Torsional levels of nitric acid

Let φ be the O–N–O–H dihedral angle of nitric acid (SMILES O=[N+]([O-])O). In cm⁻¹, on 2π-periodic functions,

H = −F d²/dφ² + V, F = 20.3, V = 1408 − 1401 cos 2φ − 7 cos 4φ.

V was fitted to MP2/def2-TZVPP energies along a relaxed scan (rms error 2 cm⁻¹), and F to the inverse reduced moment of inertia; the rounded numbers define H. Let E₀ < E₁ < … be the levels whose states are even in φ and have period π. Bound the ground level E₀ and the spacings above it, and find what they prove about the shape of nitric acid. All claims are about this model, not about experiment.

Bounds, including derived ones, the tabulated min U and any figure marked "at least", are rounded outwards (lower ones down, upper ones up). Percentages come from the printed numbers.

Between 0° and 90°, V peaks at 90° (2802.0). The well at 0° has V = 0.00 and V″ = 5716.0, so its harmonic quantum is √(2·20.3·5716.0) = 481.74 and its harmonic ground level 240.87.

For any S(φ), Barta's inequality with exp S gives E₀ ≥ min U, where U = V − 20.3(S″ + S′²). A cosine series S makes U a polynomial in cos 2φ, whose minimum is checked by Sturm's theorem.

S = 2.84 cos 2φ gives U ≈ 1080.54 − 1170.39 cos 2φ + 320.46 cos 4φ, with the minimum 225.76 at 12°.

S = 3.6042 cos 2φ − 0.17916 cos 4φ gives a U with the minima 234.470 at 0° and 234.475 at 20°.

S = 3.96924 cos 2φ − 0.3252 cos 4φ + 0.02548 cos 6φ gives a U with the minima 235.258 at 8° and 235.261 at 27°.

cosines in S | best min U found | distance to the upper bound 235.391967, relative to the zero-point energy 235 | time
1 | 225.7 | 4.1% | 80 ms
2 | 234.46 | 0.40% | 100 ms
3 | 235.25 | 0.060% | 200 ms
4 | 235.366 | 0.011% | 200 ms
6 | 235.3901 | 0.00079% | 400 ms
8 | 235.39173 | 0.00010% | 600 ms

Excited levels need another argument. Keep cos mφ for even m ≤ M. Within the omitted waves H ≥ 20.3m², and only the first 2 of them couple back, so a finite matrix bounds every level from below. That floor passes E₁ only from m ≈ √(1130/20.3) = 7.5. The upper ends are Ritz values, and the results after this table use M = 20.

M | E₀ | E₁ | time
8 | [235.06, 235.80] | [1092, 1151] | 6 ms
12 | [235.39180, 235.39243] | [1130.14, 1130.25] | 5 ms
16 | [235.391966, 235.391968] | [1130.175736, 1130.175766] | 7 ms
20 | [235.391966, 235.391967] | [1130.175742, 1130.175743] | 7 ms

In this table Barta's bound with 4 cosines is passed at M = 12. The lowest harmonic level, 240.87, is too high by at least 5.4.

With E₁ in [1130.175742, 1130.175743], the spacing E₁ − E₀ is 894.78 to 894.79. The same truncation works in the other sectors, where the bounds are subtracted before rounding. Among sin mφ with even m, the lowest level is 459.31 to 459.32 above E₀. Among cos mφ with odd m, the lowest level is 4.1848×10⁻⁷ to 4.1946×10⁻⁷ above E₀. Among sin mφ with odd m, the lowest level is 459.31 to 459.32 above E₀. E₀ is about 2566.6 below the lowest peak, at 90°.

Gaps and ratios use the printed bounds unless stated. Intermediate decimals and uncertified values are each rounded from full precision.